A Delsarte–Yudin test of the axes through an eigenspace embedding of the affine polar graph VO⁺(4, 2) as a ground state of 1/r² on ℝP⁵

N = 16 undirected axes in ℝ⁶ act as classical particles. Two at an angle θ have the distance r = sin θ. The energy E sums 1/r² over all 120 pairs, and E₀ is its minimum. The candidate is the axes through the vertices of the affine polar graph VO⁺(4, 2), which is distance-regular with intersection array {9, 4; 1, 6}, projected on the eigenspace −3 of its adjacency matrix and normalized.

A vertex has 9, 6 others at graph distances 1, 2. The eigenvalue equation for the inner products t_i at distance i reads 9t₁ = −3, 1 + 4t₁ + 4t₂ = −3t₁, so they are −1/3, 1/3. Their squares sum to 8/3 over all vertices, which confirms the dimension 16/(8/3) = 6. For axes these inner products are squared.

With t = cos²θ, a pair has f(t) = 1/(1 − t). The zonal polynomials of ℝP⁵ are P₁ = (6t − 1)/5, P₂ = (80t² − 48t + 3)/35, P₃ = (112t³ − 120t² + 30t − 1)/21, … Decimals are calculated from unrounded values, and then rounded.
t | partners n | f | P₁ | P₂ | P₃
1/9 | 15 | 9/8 | −1/15 | −109/2835 | 733/15309
So E/N = ½ Σ n f = 135/16. The candidate's structure factors S_k = 1 + Σ n P_k are S₁ = 0, S₂ = 80/189, S₃ = 8768/5103, so it's a 1-design. Any configuration's S_k are sums of squares, and for h = Σ c_k P_k,
2E/N = 16c₀ − h(1) + Σ n (f − h) + Σ_(k≥1) c_k S_k.
A bound needs h ≤ f and c₁, c₂, … ≥ 0.

Equality needs h to touch f at the candidate's value of t, tangentially. That takes degree 1, which the design's strength covers. At t = 1/9, f = 9/8 and f′ = 81/64, so the tangent is h = 153/128 + (135/128) P₁. The slack f − h = (81/64)(t − 1/9)²/(1 − t) is nonnegative on [0, 1).

Hence E₀/N ≥ (16c₀ − h(1))/2 = (16 × 153/128 − 9/4)/2. Both slack sums vanish exactly on the candidate, so it is a ground state, and E₀/N = 8.43750 exactly. Newton's products have no negative coefficient on P₁, P₂, …, so the proof works for every f with nonnegative derivatives: the candidate is universally optimal in Cohn and Kumar's sense.